Ground-state bootstrap of coupled anharmonic modes

On the whole of ℝ³, with ħ = 1, H = ½(p_x² + p_y² + p_z²) + V and
  V = 2x² + 0.5x⁴ − 0.5y² + 0.1y⁴ − z² + z⁴ + x²y² + 2y²z².
Bound the ground energy E₀ on both sides.

Bounds, including derived ones, are rounded outwards (lower ones down, upper ones up). Widths, growth factors and percentages come from the printed numbers, and keep two significant digits.

The ground state is invariant under z → −z, y → −y and x → −x. The partial derivatives of V are
  V_x = 2x³ + 2xy² + 4x
  V_y = 2x²y + 0.4y³ + 4yz² − y
  V_z = 4y²z + 4z³ − 2z
Stationarity, ⟨[H, O]⟩ = 0, gives
  O = xp_x: ⟨p_x²⟩ = 2⟨x⁴⟩ + 2⟨x²y²⟩ + 4⟨x²⟩
  O = yp_y: ⟨p_y²⟩ = 2⟨x²y²⟩ + 0.4⟨y⁴⟩ + 4⟨y²z²⟩ − ⟨y²⟩
  O = zp_z: ⟨p_z²⟩ = 4⟨y²z²⟩ + 4⟨z⁴⟩ − 2⟨z²⟩
So E₀ = ⟨ε⟩, with ε = 1.5x⁴ + 3x²y² + 0.3y⁴ + 6y²z² + 3z⁴ + 4x² − y² − 2z².

Every state has ⟨O†O⟩ ≥ 0, and the ground state also has ⟨O†[H, O]⟩ ≥ 0, as O cannot lower its energy. For O = ∂_x + W, with a polynomial W, these are ⟨P⟩ ≥ 0 and ⟨N⟩ ≥ 0, where
  P = xV_x + W² − W_x, N = ½V_xx − 2WV_x + 0.5|∇W|², and likewise in the other variables.

From below:
  O = ∂_x + 2.2x: P₁ = 2x⁴ + 2x²y² + 8.84x² − 2.2
  O = ∂_y + 0.4y: P₂ = 2x²y² + 0.4y⁴ + 4y²z² − 0.84y² − 0.4
  O = ∂_z + 1.2z: P₃ = 4y²z² + 4z⁴ − 0.56z² − 1.2
  ε − 0.5P₁ − 0.5P₂ − 0.5P₃ = 0.5x⁴ + x²y² + 0.1y⁴ + 2y²z² + z⁴ − 0.42x² − 0.58y² − 1.72z² + 1.9
This equals 1.03 + 0.856x²y² + 1.41y²z² + vᵀGv, where the positive pivots of G's Gaussian elimination show that it is a sum of squares:
  v = (z², y², x², 1), G = [1, 0.295, 0, −0.86; 0.295, 0.1, 0.072, −0.29; 0, 0.072, 0.5, −0.21; −0.86, −0.29, −0.21, 0.87], pivots ≈ 1.0, 0.013, 0.10, 0.028
Hence E₀ ≥ 1.03.

From above:
  O = ∂_x + 3.2x: N₄ = −12.8x⁴ − 12.8x²y² − 22.6x² + y² + 7.12
  O = ∂_y + 2.1y: N₅ = −8.4x²y² − 1.68y⁴ − 16.8y²z² + x² + 4.8y² + 2z² + 1.705
  O = ∂_z + 3.6z: N₆ = −28.8y²z² − 28.8z⁴ + 2y² + 20.4z² + 5.48
  −ε − 0.16N₄ − 0.21N₅ − 0.11N₆ = 0.548x⁴ + 0.812x²y² + 0.0528y⁴ + 0.696y²z² + 0.168z⁴ − 0.594x² − 0.388y² − 0.664z² − 2.10005
This equals −2.95 + 0.68x²y² + 0.54y²z² + vᵀGv:
  v = (z², y², x², 1), G = [0.168, 0.078, 0, −0.332; 0.078, 0.0528, 0.066, −0.194; 0, 0.066, 0.548, −0.297; −0.332, −0.194, −0.297, 0.84995], pivots ≈ 0.17, 0.017, 0.29, 0.031
Hence E₀ ≤ 2.95.

Give weight 1 to x, y and z and weight 2 to each momentum. Both conditions, for all O up to a total weight, and stationarity, for products of two such O, form a semidefinite program in the moments. Its least and greatest ⟨H⟩ bound E₀, and its duals are checked exactly. The width between the bounds is relative to the zero-point energy, E₀ − min V ≈ 2.51.

constraints | free moments | lower | upper | width | seconds
⟨V⟩ with position moments only | 9 | −0.6251 | none | — | 0.05
weight 2, without ⟨O†[H, O]⟩ ≥ 0 | 9 | 1.06 | none | — | 0.06
weight 2 (13 operators) | 9 | 1.06 | 2.83 | 0.71 | 0.1
weight 3 (32 operators) | 22 | 1.876 | 2.01 | 0.053 | 0.2
weight 4 (71 operators) | 43 | 1.88686 | 1.8901 | 0.0013 | 0.5
weight 5 (140 operators) | 81 | 1.8869725 | 1.886988 | 6.2×10⁻⁶ | 3
weight 6 (259 operators) | 137 | 1.88697378 | 1.88697393 | 6.0×10⁻⁸ | 21

Trial states give E₀ ≤ 1.924 (Hartree product) and E₀ ≤ 1.88697381 (24 oscillator states a variable). The bootstrap's upper bound passes the first at weight 4.

With constraints left out at weight 4, each bound's distance from the opposite end of the best interval, [1.88697378, 1.88697381], grows by the factor in brackets:

restriction | lower | upper
momenta appear in no product | 1.867 (×180) | 2.61 (×230)
no O above weight 2 mixes variables | 1.843 (×390) | 2.15 (×84)
no O above weight 2 mixes three variables | 1.88683 (×1.3) | 1.8909 (×1.3)
⟨O†O⟩ only to weight 3 | 1.8771 (×87) | 1.945 (×19)
no O of weight 4 acts on z | 1.8797 (×64) | 1.99 (×33)

The same constraints bound other means. The further columns are uncertified.

mean of | certified at weight 4 | a loose optimum at weight 2, without ⟨O†[H, O]⟩ ≥ 0 | Hartree product state
x² | [0.20207, 0.20232] | 0.23 | 0.20
y² | [0.5250, 0.5324] | 1.38 | 0.48
z² | [0.2975, 0.3008] | 0.43 | 0.29
x²y² | [0.0970, 0.0984] | 0 within 10⁻⁴ | 0.096
y²z² | [0.1253, 0.1269] | 0 within 10⁻⁴ | 0.14
x²z² | [0.06079, 0.06159] | 0.19 | 0.059
x⁴ | [0.11960, 0.11993] | 0.100 | 0.12
p_x² | [1.2430, 1.2444] | 1.10 | 1.24

The covariance of x² and y² is in [−0.0108, −0.0076], so they are anticorrelated. A Gaussian with variances 0.2, 0.48 and 0.28 gives E₀ ≤ 1.9410, above the best upper bound by 2.2% of the zero-point energy. The harmonic approximation min V + ½Σω, with min V ≈ −0.625 and ω ≈ 1.41, 2.83, 3, gives 2.995, which is provably too high.